Anharmonic zero-point energy of the phosphine cation

In dimensionless normal coordinates q ∈ ℝ⁶, without rotational and Coriolis terms, model the phosphine cation (SMILES [PH3+]) by H = Σωᵢ(pᵢ² + qᵢ²)/2 + V₃ + V₄ + Σqᵢ⁶, with pᵢ = −i∂ᵢ. In cm⁻¹, ω₁ = 2521 (P–H stretch), ω₂ = 2521 (P–H stretch), ω₃ = 2446 (P–H stretch), ω₄ = 1045 (bend), ω₅ = 1045 (bend) and ω₆ = 746 (bend), and

V₃ = −98q₁³ − 413(q₁²q₃ + q₂²q₃) + 293q₁q₂² − 52q₁q₄² + 52q₁q₅² − 104q₂q₄q₅ − 141q₃³ + 66(q₃q₄² + q₃q₅²) + 168q₃q₆² + 51q₄q₅² − 69q₆³,
V₄ = 15(q₁⁴ + q₂⁴) + 30q₁²q₂² + 60(q₁²q₃² + q₂²q₃²) − 16(q₁²q₄² + q₂²q₅²) − 43(q₁²q₅² + q₂²q₄²) − 45(q₁²q₆² + q₂²q₆²) − 85q₁q₂²q₃ + 10q₃⁴ − 25(q₃²q₄² + q₃²q₅²) − 42q₃²q₆² + 1.3(q₄⁴ + q₅⁴) + 2.5q₄²q₅² + 3.5(q₄²q₆² + q₅²q₆²).

These are the leading terms, rounded, of a fit to B3LYP/def2-TZVPP gradients (dropping the other terms can break the symmetry), and the sextic wall is added by hand. Bound the lowest eigenvalue E. All claims are about this model, not about experiment.

Bounds, including any figure marked "at least", are rounded outwards (lower ones down, upper ones up), and the threshold for t is rounded up. Widths and percentages come from the printed numbers.

The wall is needed. Without it, the potential along q = t(1, 0, 0, 0, 0, 1) is 1633.5t² − 167t³ − 30t⁴, negative beyond t = 5.11, so a wave packet moved out there has arbitrarily low energy.

The harmonic ground state has energy 5162, plus ¾(30 + 10 + 2.6) + ¼(30 + 120 − 32 − 86 − 90 − 50 − 42 + 2.5 + 7) = −3.175 from V₄ and 11.25 from the wall. So E ≤ 5170.075. At second order, V₃'s mean slopes lower this by 0.5²/5042 + 474.5²/4892 + 25.5²/2090 + 103.5²/1492 = 53.515, and its three-quantum states by 21.873 (5.695 from q₁²q₃). The result, 5094.687, is no bound.

For polynomials Wᵢ(q), ‖(∂ᵢ + Wᵢ)ψ‖² ≥ 0 says that pᵢ² ≥ ∂ᵢWᵢ − Wᵢ². So E ≥ L if the potential plus Σωᵢ(∂ᵢWᵢ − Wᵢ²)/2 − L is a sum of squares. A semidefinite program finds W and Gram matrices of sizes 50 and 34, which are then made exact and checked. The slack is the distance from L to the best upper bound, 5093.71, relative to the 76.4 by which the harmonic state lies above that.

terms in Wᵢ | coefficients | L | slack | time
linear | 24 | 2692.1 | 3140% | 1.4 s
linear, and qᵢ², qᵢ³ | 34 | 4207.8 | 1160% | 900 ms
any quadratic (without qᵢ³) | 92 | 4157.6 | 1230% | 1.3 s
cubic in qᵢ and one other mode | 132 | 5040.5 | 70% | 1.4 s
any cubic | 268 | 5078.0 | 21% | 3.6 s

Ritz's method gives E ≤ 5115.93 with up to 2 quanta (28 states), 5094.27 with up to 4 quanta (210 states), 5093.77 with up to 6 quanta (924 states) and 5093.71 with up to 10 quanta (8008 states).

The last certificate's largest terms are

W₁ ≈ 0.992q₁ − 0.104q₁q₃ − 0.04q₁² + 0.021q₂²
W₂ ≈ 0.996q₂ − 0.11q₂q₃ + 0.092q₁q₂ − 0.024q₄q₅
W₃ ≈ 0.995q₃ − 0.138 − 0.059q₁² − 0.056q₃²
W₄ ≈ 0.993q₄ + 0.038q₃q₄ − 0.023q₂²q₄ − 0.021q₁q₄
W₅ ≈ 0.994q₅ + 0.034q₃q₅ + 0.032q₄q₅ + 0.027q₁q₅
W₆ ≈ 0.94q₆ − 0.12 + 0.101q₃q₆ − 0.099q₆²

To first order, −413q₁²q₃ calls for 2·(−413)/7488 = −0.11 as the coefficient of q₁q₃ in W₁; the optimum has −0.10. The dual program is a relaxation: it minimizes the energy over moments of q that obey just these inequalities. The next table gives the fall in L when one Wᵢ alone is kept linear, and uncertified moments for linear W / cubic W / the best Ritz state.

mode | loss | ⟨q⟩ | ⟨q²⟩ | ⟨q⁴⟩
1 (2521) | 180 | 0.054 / 0.005 / 0.006 | 1.014 / 0.521 / 0.515 | 19.02 / 0.76 / 0.80
2 (2521) | 250 | 0 | 1.103 / 0.519 / 0.514 | 21.81 / 0.73 / 0.79
3 (2446) | 170 | 0.070 / 0.190 / 0.187 | 0.973 / 0.557 / 0.550 | 12.85 / 0.85 / 0.92
4 (1045) | 2.4 | −0.040 / −0.026 / −0.026 | 0.971 / 0.513 / 0.509 | 17.78 / 0.80 / 0.77
5 (1045) | 2.3 | 0 | 0.948 / 0.513 / 0.509 | 16.21 / 0.79 / 0.77
6 (746) | 87 | 0.470 / 0.185 / 0.178 | 2.220 / 0.613 / 0.597 | 44.26 / 1.22 / 1.14

Of the first row's slack, the second row (one-mode terms) removes 63%, and the fourth (those and pairs of modes) 98%. For this model of the phosphine cation, 5078.0 ≤ E ≤ 5093.71, a width of 0.31% of E. The harmonic value 5162 is too high by at least 68, and the second-order one is too high by at least 0.97. With the wall raised from 1, the same methods give [5098, 5121] (width 23) at 3 and [5152, 5197] (width 45) at 10.

Gaps and ratios use the printed bounds unless stated. Intermediate decimals and uncertified values are each rounded from full precision. The final lower bound is the row 'any cubic', and needs its whole certificate, not just the terms printed.